Is there a complete gap above band 4 of a rectangular lattice with plane group p2gg?

An atom in the infinite continuum has H = −∇² + V with

V = −4 sin x sin 2y + 4 sin 2x sin y.

The coordinates are the phases bᵢ·r of the cell's reciprocal basis, so ∇² = ∂x² + 0.5∂y², with energies in units of ħ²b₁²/2m. Reciprocal vectors G = (h, j) have integer entries, and |G|² = h² + 0.5j². Bound Δ = min E₅(k) − max E₄(k), over the whole Brillouin zone of the primitive cell.

Bounds are rounded outwards (lower ones down, upper ones up), and squared distances are rounded up. Percentages and bounds on Δ come from the printed numbers, unless marked “before rounding” or “by slope”.

Term by term V ≥ −(4×1 + 4×1) = −8, and subdividing the cell proves V ≥ v = −6.16.

Symmetry and time reversal leave 1/4 of the zone, a quadrilateral with corners Γ = (0, 0), Y = (0, 1/2), X = (1/2, 0) and S = (1/2, 1/2), where |k|² ≤ 3/8. Plane waves up to a cutoff give upper bounds. On the rest H(k) ≥ d(G) = (|G| − |k|max)² − 6.16. If every d exceeds 0.6, subtracting Σ V|G⟩⟨G|V/(d − 0.6) over them (Schur) gives a lower matrix, whose levels below 0.6 are lower bounds at every k. Where a coarse search puts the edges, the two matrices give:

G² up to | waves | least d | E₄ at Γ | E₅ at Γ
2 | 11 | (√3 − 0.612)² − 6.16 ≈ −4.9 | ≤ 0.01, no lower bound | ≤ 0.77, no lower bound
5.5 | 27 | (√6 − 0.612)² − 6.16 ≈ −2.8 | ≤ −1.35, no lower bound | ≤ 0.50, no lower bound
11 | 51 | (√12 − 0.612)² − 6.16 ≈ 2.0 | [−2.00, −1.89] | [−0.20, 0.33]
22 | 101 | (√24 − 0.612)² − 6.16 ≈ 12.2 | [−1.9262, −1.9186] | [0.2851, 0.2912]
40.5 | 183 | (√41 − 0.612)² − 6.16 ≈ 27.4 | [−1.92220, −1.92216] | [0.28805, 0.28809]

With 183 waves, the symmetry points and corners show that Δ ≤ 0.29 + 1.93 = 2.22:

k | levels for V = 0 | lower bands, roughly | E₄ | E₅
Γ | 0, 1/2 (×2), 1 (×2) | −2.1, −2.0, −2.0 | [−1.93, −1.92] | [0.28, 0.29]
Y | 1/8 (×2), 9/8 (×6) | −2.0, −2.0, −1.9 | [−1.94, −1.93] | [0.44, 0.45]
X | 1/4 (×2), 3/4 (×4) | −2.0, −2.0, −2.0 | [−1.96, −1.95] | [0.42, 0.43]
S | 3/8 (×4), 11/8 (×4) | −2.0, −2.0, −2.0 | [−1.96, −1.95] | [0.50, 0.51]

In between, use that H(k) − |k|² is affine in k. Cut the domain into six cells and freeze the four lowest states of each centre. Their top Ritz value is at least E₄ and convex in k, so the corners prove E₄ ≤ −1.87:

corners | top Ritz value there
Γ, Y, (1/4, 1/4) | −1.87, −1.89, −1.90
Γ, (1/4, 0), (1/4, 1/4) | −1.88, −1.92, −1.91
(1/4, 0), X, (1/4, 1/4) | −1.92, −1.91, −1.91
(1/4, 1/4), Y, (1/4, 1/2) | −1.91, −1.89, −1.93
(1/4, 1/4), (1/4, 1/2), S | −1.91, −1.93, −1.92
(1/4, 1/4), X, S | −1.90, −1.90, −1.91

For E₅, cut the domain afresh, and in each cell add to the lower matrix a large multiple of the projector on the centre's four lowest states. That has rank four, so the least eigenvalue μ is still at most E₅. For any point c, μ − |k − c|² is concave in k, so its least value at the corners bounds the whole cell. With rounded entries this gives E₅ ≥ 0.26:

corners | μ there | c | squared distance to c | least difference
Γ, (0, 1/4), (1/4, 1/4) | 0.27, 0.32, 0.34 | (0.03, 0.03) | 0.01, 0.03, 0.08 | 0.26
Γ, (1/4, 0), (1/4, 1/4) | 0.27, 0.31, 0.34 | (0.05, 0) | 0.01, 0.04, 0.08 | 0.26
(0, 1/4), Y, (1/4, 1/4) | 0.32, 0.43, 0.34 | (0.08, 0.25) | 0.01, 0.04, 0.03 | 0.31
(1/4, 0), X, (1/4, 1/4) | 0.31, 0.40, 0.34 | (1/4, 0) | 0, 0.07, 0.04 | 0.30
(1/4, 1/4), Y, S | 0.35, 0.42, 0.46 | (0.22, 0.28) | 0.01, 0.08, 0.11 | 0.34
(1/4, 1/4), X, S | 0.35, 0.39, 0.47 | (0.32, 0.18) | 0.01, 0.05, 0.09 | 0.34

Conversely, E₄ ≥ −1.92220 at Γ and E₅ ≤ 0.28809 there too, so Δ ≤ 2.21029. The slack is the distance to that, as a share of its size. Now bisect the worst cell repeatedly, each half keeping its parent's bound if that is better. Here the corner values and distances aren't rounded. For comparison, the last column uses only that √(E + 6.16) has slope at most 1 in k, with at least as many cells.

cells | max E₄ ≤ | min E₅ ≥ | Δ ≥ | slack | time | Δ ≥, by slope
2 + 2 | −1.77 | 0.21 | 1.98 | 10% | 36 ms | −0.97
6 + 6 | −1.878 | 0.274 | 2.152 | 2.6% | 0.1 s | 0.46
24 + 24 | −1.9160 | 0.2880 | 2.2040 | 0.28% | 0.6 s | 1.34
100 + 24 | −1.92212 | 0.28802 | 2.21014 | 0.0068% | 1.0 s | 1.80

So 2.21014 ≤ Δ ≤ 2.21029, and the gap is complete. Before rounding, the cutoff's uncertainty in the two levels behind the upper bound makes up 42% of this interval. Discarding the cells whose bounds rule them out puts the maximum within 0.049 of Γ and the minimum within 0.016 of Γ, up to symmetry.

The same proof at other depths gives:

V scaled by | max E₄ | min E₅ | Δ
0.25 | [0.60, 0.62] | [0.83, 0.84] | [0.21, 0.24]
0.5 | [−0.13, −0.12] | [0.68, 0.69] | [0.80, 0.82]
0.75 | [−0.99, −0.98] | [0.52, 0.53] | [1.50, 1.52]
1 | [−1.92220, −1.92212] | [0.28802, 0.28809] | [2.21014, 2.21029]